Certified bond orders and spin densities of a seven-site cluster with 15 bonds in the Hubbard model

The seven sites have one orbital each, and the 15 bonds are 1–2–…–7, 1–4, 1–5, 1–7, 2–6, 2–7, 3–6, 3–7, 4–7 and 5–7. The Hamiltonian is H = −t Σ hᵢⱼ + U Σ nᵢ↑nᵢ↓, where hᵢⱼ = Σσ (c†ᵢσ cⱼσ + h.c.) hops along a bond. Here t = 1 and U = 3, so energies are in units of t.

Consider the lowest state of this finite lattice model with five electrons and total spin S = Sᶻ = 1/2, or the equal mixture if there are several. We bound its expectation values of 10 local operators X, such as h₁₄, Sᶻ₁, n₇↑n₇↓ and S₁·S₄. A bond's order is ⟨hᵢⱼ⟩/2.

Bounds are rounded outwards (lower ones down, upper ones up, after a tiny safety margin that can shift even round values). Ratios and percentages come from the printed numbers.

The one-electron levels are −4.372, −1, 0 (twice), 1.372 and 2 (twice), so five free electrons leave an open shell, with one in the two orbitals at 0. A Lanczos vector of spin 1/2 over 735 determinants shows that the lowest doublet has ⟨H⟩ ≤ −8.8097, against −8.2973 for the best determinant found, a correlation energy of 0.5124. So that doublet's ⟨X⟩ lies between the least and greatest values over all moments that obey its ceiling on ⟨H⟩, make ⟨A†B⟩ a positive semidefinite matrix, and have ⟨A†Z⟩ = 0 for Z = Σnᵢ − 5 and the total Sᶻ − 1/2 and S⁺. They are also invariant under the 12 permutations of the sites that preserve H. A and B run over 1, cᵢσ, nᵢ, nᵢ↑nᵢ↓, cᵢ↑cᵢ↓ and the spins Sᵢ and the families below, together with adjoints, spin-rotated images and i ↔ j.

level | added | moments | ⟨H⟩ ≥ | room under the ceiling | room/correlation energy | seconds for all X
1 | nᵢ↓cᵢ↑ on the 7 sites | 67 | −9.5321 | 0.7224 | 141% | 1.3
2 | Sᶻᵢcⱼ↑ + S⁻ᵢcⱼ↓ on the 15 bonds; Sᶻᵢcₖ↑ + S⁻ᵢcₖ↓ on the 6 pairs i, k two bonds apart | 283 | −9.0082 | 0.1985 | 39% | 9.8
3 | nᵢcⱼ↑ on the 15 bonds; c†ᵢσ cⱼσ′ and cᵢσ cⱼσ′ on the 15 bonds; c†ⱼ↓cᵢ↑cᵢ↓ on the 15 bonds | 810 | −8.9190 | 0.1093 | 21% | 98
4 | stationarity conditions, ⟨[H, A†B]⟩ = 0, true of any eigenstate, for A and B of the form cᵢ↑ or nᵢ↓cᵢ↑ | 810 | −8.9153 | 0.1056 | 21% | 88

Each end of each interval on ⟨X⟩ has its own verified certificate.

X | level 1 | level 2 | level 3 | level 4 | symmetry-averaged trial state
h₁₂ | [0.04, 1.05] | [0.12, 0.58] | [0.158, 0.506] | [0.175, 0.475] | 0.220
h₁₄ | [0.33, 1.07] | [0.63, 0.99] | [0.688, 0.958] | [0.719, 0.927] | 0.891
h₁₇ | [0.40, 0.82] | [0.574, 0.773] | [0.606, 0.754] | [0.652, 0.701] | 0.694
h₁₄ − h₁₂ | [−0.69, 0.90] | [0.08, 0.80] | [0.198, 0.763] | [0.246, 0.747] | 0.671
Sᶻ₁ | [0.038, 0.119] | [0.066, 0.096] | [0.0744, 0.0930] | [0.0781, 0.0883] | 0.0856
Sᶻ₇ | [−0.21, 0.27] | [−0.072, 0.102] | [−0.058, 0.054] | [−0.030, 0.032] | −0.014
n₁↑n₁↓ | [0.005, 0.099] | [0.031, 0.092] | [0.0379, 0.0852] | [0.0502, 0.0760] | 0.0682
n₇↑n₇↓ | [−0.01, 0.24] | [0.004, 0.119] | [0.0103, 0.0960] | [0.0403, 0.0682] | 0.0457
S₁·S₂ | [−0.48, 0.50] | [−0.17, 0.09] | [−0.111, 0.054] | [−0.108, 0.050] | −0.008
S₁·S₄ | [−0.24, 0.50] | [−0.181, −0.081] | [−0.163, −0.100] | [−0.151, −0.104] | −0.131

Level 2 proves that ⟨h₁₄⟩ > ⟨h₁₂⟩. No level proves that the spin density on site 7 is negative, as in the trial state. Subtracting level 4's intervals of h₁₄ and h₁₂ would give [0.244, 0.752], about the same as bounding the difference itself. Stationarity narrows the intervals by 4% for S₁·S₂ up to 67% for n₇↑n₇↓.

A worse trial state raises the ceiling. At level 3 the interval for h₁₂ then grows like this:

ceiling raised by | room | interval | width/√room
0 | 0.1093 | [0.158, 0.506] | 1.1
0.1 | 0.2093 | [0.119, 0.602] | 1.1
0.3 | 0.4093 | [0.052, 0.752] | 1.1
2 | 2.1093 | [−0.514, 1.469] | 1.4

From the first row to the third, the width goes as the room to the power 0.53, near the ½ expected if the least energy at fixed ⟨X⟩ is quadratic in ⟨X⟩.